Free energy of equilibrium polymers with rings on the square lattice

Each edge of the infinite square lattice is empty (0) or carries a bond (1). A vertex has Boltzmann weight 1 with no bond or one bond; 3 with two bonds in line or two bonds at a right angle; and is otherwise forbidden. Bound κ = lim Z^(1/N), where Z sums these weights on a rectangle of N vertices, with the outgoing edges free. The free energy per vertex is −kT ln κ.

Bounds are rounded outwards (lower ones down, upper ones up), and the gaps between them come from the printed numbers.

Let λₙ and μₙ be the growth factors of Z per row on an open strip and on a cylinder, with rows of n vertices. Building Z column by column instead uses a matrix S that is symmetric, because the weights are mirror symmetric. Rayleigh's principle for S, with half of a strip as trial vector, gives κ^(n−m) ≥ λₙ/λₘ for even m < n, and tr Sⁿ gives κⁿ ≤ μₙ for even n (Calkin–Wilf).

Each growth factor is the top eigenvalue of a transfer matrix T, in which a row stands for the n edges that lead to the next. Rows equivalent under spatial symmetry form one class. Entry (i, j) sums the weights of all rows of class j that can follow one of class i. Rows that are forbidden, or that nothing can follow, are left out.

With no vertices a row is one free edge, so λ₀ = 2.
Strip of 1, on 0, 1: T = [6 7; 7 3], so λ₁ = (9 + √205)/2 ≈ 11.659.
Strip of 2, on 00, 01, 11: T = [20 40 25; 20 31 12; 25 24 9] has the characteristic factor x³ − 60x² − 634x + 2755, so λ₂ ≈ 68.651.
Cylinder of 2, joined both ways round, on 00, 01, 11: T = [12 14 19; 7 22 3; 19 6 9] has the characteristic factor x³ − 43x² + 93x + 5068, so μ₂ ≈ 36.704.
Strip of 3, on 000, 001, 010, 011, 101, 111: T = [68 132 52 148 67 88; 66 85 74 130 21 39; 52 148 12 48 88 48; 74 130 24 66 39 36; 67 42 88 78 9 9; 88 78 48 72 9 27] maps (14, 11, 10, 10, 8, 9) to (5732, 4418, 4092, 4002, 3213, 3605), so 4002/10 ≤ λ₃ ≤ 5732/14. Numerically, λ₃ ≈ 403.83.
Cylinder of 3, on 000, 001, 011, 111: T = [40 78 129 28; 26 92 52 30; 43 52 69 9; 28 90 27 27] maps (56, 41, 37, 36) to (11219, 8232, 7417, 7229), so 11219/56 ≤ μ₃ ≤ 7229/36. Numerically, μ₃ ≈ 200.58.
Strip of 4, on 0000, 0001, 0010, 0011, 0101, 0110, 0111, 1001, 1011, 1111: T = [232 448 336 492 352 232 508 218 494 313; 224 278 422 391 307 254 409 60 213 147; 168 422 268 326 296 84 246 247 397 156; 246 391 326 367 180 168 282 138 210 117; 176 307 296 180 331 78 174 75 183 36; 232 508 168 336 156 36 144 313 312 144; 254 409 246 282 174 72 198 147 153 108; 218 120 494 276 150 313 294 18 72 90; 247 213 397 210 183 156 153 36 117 27; 313 294 312 234 72 144 216 90 54 81] maps (40, 31, 29, 28, 21, 27, 24, 24, 21, 22) to (95028, 73032, 68787, 67071, 49849, 64244, 57336, 57075, 49518, 52894), so 73032/31 ≤ λ₄ ≤ 52894/22. Numerically, λ₄ ≈ 2376.0.
Cylinder of 4, on 0000, 0001, 0011, 0101, 0111, 1111: T = [136 360 536 170 424 199; 90 371 296 127 379 57; 134 296 421 78 186 90; 85 254 156 208 132 9; 106 379 186 66 216 27; 199 228 360 18 108 81] maps (46, 33, 32, 21, 26, 28) to (55454, 39972, 38398, 25336, 31093, 33652), so 31093/26 ≤ μ₄ ≤ 39972/33. Numerically, μ₄ ≈ 1203.8.

Each eigenvalue lies between a Rayleigh quotient and the largest ratio (Tv)ᵢ/vᵢ of a positive vector (Collatz–Wielandt), and what follows uses those enclosures unrounded, or the exact values. The table skips some odd n, takes the best m, and gives the least gap so far in ln κ over the estimated entropy, Δ ≈ 0.944 per vertex.
n | m | κ ≥ | κ ≤ | gap/Δ | time
1 | 0 | 5.8294 | – | – | <0.01 s
2 | 0 | 5.8587 | 6.0585 | 3.6% | <0.01 s
3 | 2 | 5.8824 | – | 3.1% | <0.01 s
4 | 2 | 5.8830 | 5.8904 | 0.13% | <0.01 s
5 | 4 | 5.8834 | – | 0.13% | <0.01 s
6 | 4 | 5.88350 | 5.88396 | 0.0083% | <0.01 s
8 | 6 | 5.883513 | 5.883550 | 0.00067% | <0.01 s
10 | 8 | 5.8835135 | 5.8835169 | 6.1×10⁻⁵% | 0.01 s
12 | 10 | 5.88351357 | 5.88351390 | 5.9×10⁻⁶% | 0.05 s
14 | 12 | 5.883513571 | 5.883513605 | 6.1×10⁻⁷% | 0.2 s

Parity matters here: λ₂/λ₁ = 5.8883 exceeds κ and μ₃^(1/3) = 5.854 is below κ. The trial vector may also weight the states 0, 1 along each side of the strip: (7, 6) lifts √(λ₂/λ₀) from 5.8587 to 5.8739, and (7, 6) lifts √(λ₄/λ₂) from 5.88302 to 5.88334.

Altogether 1.7721541295 ≤ ln κ ≤ 1.7721541354. With all weights raised to the powers 1 ∓ 0.0002, μ₁₄ gives κ ≤ 5.882539559 and κ ≤ 5.884487877. As ln κ is convex in that power, chords to κ ≥ 5.883513571 bound its slope, the mean log weight per vertex: 0.82781 ≤ ⟨ln w⟩ ≤ 0.82793. So the entropy has 0.94422 ≤ ln κ − ⟨ln w⟩ ≤ 0.94435.